Temple's bound for an excited level of H₆⁵⁺ as a piece of the square lattice

Nuclei 1–6, each of charge 1, are fixed in the xy plane at (0,0), (0,1), (0,2), (1,1), (1,2) and (2,2), in units of 2. An electron in ℝ³, at distances r₁, …, r₆ from them, has H = −½Δ − 1/r₁ − … − 1/r₆ in atomic units. We enclose the lowest level E that transforms like z under C₂v, about the centroid, from a trial function's mean ⟨H⟩ and variance σ².

Bounds are rounded outwards (lower ones down, upper ones up), and gaps come from the printed numbers. Each basis's ⟨H⟩ and Eckart's numerator are rounded up, and ρ and Eckart's denominator down.

The point group C₂v makes the sites within {1,6} and {2,5} equivalent. The distances, which the sums use unrounded, are
site | to 1 | to 2 | to 3 | to 4 | to 5 | to 6 | others' charge/distance, summed
1 | 0 | 2 | 4 | 2.83 | 4.47 | 5.66 | 1.50
2 | 2 | 0 | 2 | 2 | 2.83 | 4.47 | 2.08
3 | 4 | 2 | 0 | 2.83 | 2 | 4 | 1.85
4 | 2.83 | 2 | 2.83 | 0 | 2 | 2.83 | 2.06

All trial functions below have E's symmetry. If ρ is at most the next level of that symmetry, then ⟨(H−E)(H−ρ)⟩ ≥ 0, so E ≥ ⟨H⟩ − σ²/(ρ − ⟨H⟩) once ⟨H⟩ < ρ. Birman–Schwinger with N Sturmian shells on each of the 6 sites and a bounded tail certifies these floors under the first three such levels:
N | lowest | second | third | time
2 | −2.49 | −2.35 | −2.33 | 30 ms
4 | −1.83 | −1.41 | −1.26 | 20 ms
6 | −1.79 | −1.33 | −1.13 | 40 ms
8 | −1.78 | −1.33 | −1.11 | 90 ms
12 | −1.78 | −1.33 | −1.11 | 1.6 s
14 | −1.776 | −1.321 | −1.107 | 6.6 s
So take ρ = −1.33.

Now give each site Gaussians with exponents 0.015×2.5ʲ, j = 0–16 for p, 0–7 for d and 2–5 for f, and keep their combinations of that symmetry; the interval integrals take 18 s. Temple uses the Ritz vector, and Lehmann's bound is Temple's maximized over the basis, which grows in j or in angular momentum, whichever gives the smaller σ². The split is the percentage of σ² within 0.1 of a site, from 0.1 to 1, and beyond 1 (uncertified).
basis | size | ⟨H⟩ | σ² ≤ | split | Temple | Lehmann | its gap/(−E)
p, j≤4 | 20 | −1.7543 | 0.0401 | 1/33/66 | −1.849 | −1.836 | 4.6%
pd, j≤4 | 50 | −1.7736 | 0.0146 | 1/73/26 | −1.807 | −1.805 | 1.8%
pd, j≤6 | 70 | −1.77501 | 0.00340 | 5/32/63 | −1.7827 | −1.7821 | 0.40%
pdf, j≤6 | 110 | −1.77563 | 0.00124 | 15/72/13 | −1.7785 | −1.7784 | 0.16%
pdf, j≤8 | 124 | −1.775655 | 0.000236 | 23/17/60 | −1.77619 | −1.77616 | 0.028%
pdf, j≤11 | 136 | −1.775656 | 0.000168 | 2/14/84 | −1.77604 | −1.77599 | 0.019%
pdf, j≤16 | 156 | −1.775656 | 0.000168 | 2/14/84 | −1.77604 | −1.77599 | 0.019%
In the last row Temple's bound is 0.000168/0.446 ≈ 0.00038 under ⟨H⟩, and doesn't beat the Sturmian floor −1.776.

Raising the top exponent from 3.7 to 23 divides σ² by 5.3 and lifts Temple's bound by 0.0023, while the unrounded ⟨H⟩ moves by 2×10⁻⁵.

Leaving out some of the 156 functions moves the two unrounded bounds as follows:
left out | ⟨H⟩ rises by | Lehmann falls by
j>8 | 1.5×10⁻⁷ | 0.00017
exponents up to 0.0375 | 2.6×10⁻⁶ | 1.2×10⁻⁵
d | 0.0092 | 0.023
f | 0.00063 | 0.0039
those on {1,6} | 0.00024 | 0.0017
those on {2,5} | 0.0051 | 0.029
those on {3} | 0.00067 | 0.0027
those on {4} | 0.0033 | 0.0087

The second level's floor from N = 2, −2.35, is under E itself and can't serve as ρ. With ρ = −1.41 from N = 4, Temple's last gap would be 0.00046 in place of 0.00038. Lehmann's method with two levels under ρ = −1.11 gives E ≥ −1.77587. Its floor for the second level of this symmetry, with the second Ritz value, puts that level in [−1.32074, −1.32040], which is [0.45491, 0.45547] above E. By Eckart's inequality, at most (⟨H⟩ − E)/(ρ − E) ≤ 0.00022/0.445 ≤ 0.00050 of the last Ritz vector's squared norm lies outside the true state. Altogether −1.77587 ≤ E ≤ −1.775656.